How much do the electrons of Rn⁶⁴⁺ repel?

Rn⁶⁴⁺ (titanium-like radon) has 22 electrons and a fixed nucleus, with H = Σᵢ(−½∇ᵢ² − 86/rᵢ) + W (continuum, nonrelativistic, atomic units), where W sums 1/rᵢⱼ over 231 pairs. Bound ⟨W⟩ and ⟨Σ1/rᵢ⟩ in an exact ground state, of energy E.

Bounds are rounded outwards (lower ones down, upper ones up). The gap and percentages come from the printed numbers.

The Hartree–Fock determinant [Ar] 3d⁴ ⁵D gives E ≤ −17677. So for any number t, a lower bound L on H + tW gives, in the ground state, t⟨W⟩ ≥ L − E ≥ L + 17677. Smearing the 22 electrons to Gaussians of width s lowers their repulsion, and their difference from a screening charge (charges q shaped like exp(−r²/a²)) has a positive Coulomb energy. Dropping that square gives Onsager's inequality W ≥ Σᵢu(rᵢ) − D, with u(r) = maxₛ[Σq erf(r/√(a² + s²))/r − 1/(√(2π)s)] and D = ΣΣqq′/√(π(a² + a′²)). That leaves independent electrons, whose lowest levels we add up. At t = 0, (q, a) = (2, 0.018), (6.5, 0.052), (13.3, 0.14) gives D ≤ 2049.25 (the unrounded sum of self-energies near 88.7, 324, 504 and cross terms near 267, 213, 653). At a few radii, with one term for each Gaussian and the smeared electron's self-energy last, adding the terms as rounded:

r | best s | u(r) | screened charge 86 − ru
0.01 | 0.012 | 97 + 136 + 107 − 33 = 307 | 82.9
0.02 | 0.014 | 79 + 130 + 106 − 28 = 287 | 80.3
0.05 | 0.024 | 39.3 + 101.8 + 101.4 − 16.6 = 225.9 | 74.7
0.1 | 0.041 | 20.0 + 62.9 + 88.8 − 9.7 = 162.0 | 69.8
0.2 | 0.077 | 10.0 + 32.4 + 61.4 − 5.2 = 98.6 | 66.3
0.5 | 0.23 | 3.99 + 12.96 + 26.37 − 1.73 = 41.59 | 65.2

Lower bounds on the filled levels of −½∇² − 86/r + u are 1s² −3407.40, 2s² −724.41, 2p⁶ −708.24, 3s² −285.90, 3p⁶ −278.83, 3d⁴ −266.52, so E ≥ −15823.92 − 2049.25 ≥ −17874. That gap, 197 or 1.1% of the upper bound's size, gets divided by t, so t can't be small, while a large t distorts the atom.

The ground state's kinetic energy is |E| (virial theorem), so rescaling it gives the sharper 2|E| − t⟨W⟩ ≤ 2√(|E||L|). As |E| − √(|E||L|) grows with |E| here, 17677 may stand for |E|. The table shows both versions.

t | L | ⟨W⟩, plain | ⟨W⟩, rescaled
−1 | −19723 | ≤ 2046 | ≤ 1990
−0.95 | −19627 | ≤ 2053 | ≤ 1999
−0.7 | −19151 | ≤ 2106 | ≤ 2064
−0.5 | −18777 | ≤ 2200 | ≤ 2167
−0.2 | −18230 | ≤ 2765 | ≤ 2744
0.3 | −17352 | ≥ 1083 | ≥ 1088
0.7 | −16682 | ≥ 1421 | ≥ 1442
1 | −16198 | ≥ 1479 | ≥ 1511
1.5 | −15428 | ≥ 1499 | ≥ 1550
2 | −14706 | ≥ 1485 | ≥ 1553
3 | −13427 | ≥ 1416 | ≥ 1513

At t = −1, the repulsion is gone, and L = −86²(2/2 + 8/8 + 12/18). Hence ⟨W⟩ ≤ 2(17677 − √(17677 × 19723))/(−1) ≤ 1990.

At t = 2, with u and D multiplied by 3, (q, a) = (2, 0.019), (7, 0.06), (12.8, 0.2) gives 3D ≤ 4846.77 (the unrounded sum of self-energies near 252, 977, 980 and cross terms near 753, 431, 1453) and, per electron, the lower bounds 1s² −2954.67, 2s² −411.73, 2p⁶ −373.49, 3s² −92.25, 3p⁶ −79.28, 3d⁴ −56.29, so H + tW ≥ −9859.08 − 4846.77 ≥ −14706. Hence ⟨W⟩ ≥ 2(17677 − √(17677 × 14706))/2 ≥ 1553.

So 1553 ≤ ⟨W⟩ ≤ 1990, around the determinant's 1943. The width is 22% of that value and 2.2 times the energy gap, and rescaling removed 20% of the plain interval. The virial theorem also gives 86⟨Σ1/rᵢ⟩ = ⟨W⟩ + 2|E|, so ⟨Σ1/rᵢ⟩ is between (1553 + 35354)/86 ≥ 429.1 and (1990 + 35748)/86 ≤ 438.9. The determinant has 2 × 85.46 + 2 × 20.36 + 6 × 20.36 + 2 × 8.41 + 6 × 8.34 + 4 × 8.27 ≈ 433.7, subshell by subshell. The ratio of repulsion to nuclear attraction, ⟨W⟩/(⟨W⟩ + 2|E|), lies between 0.041 and 0.054.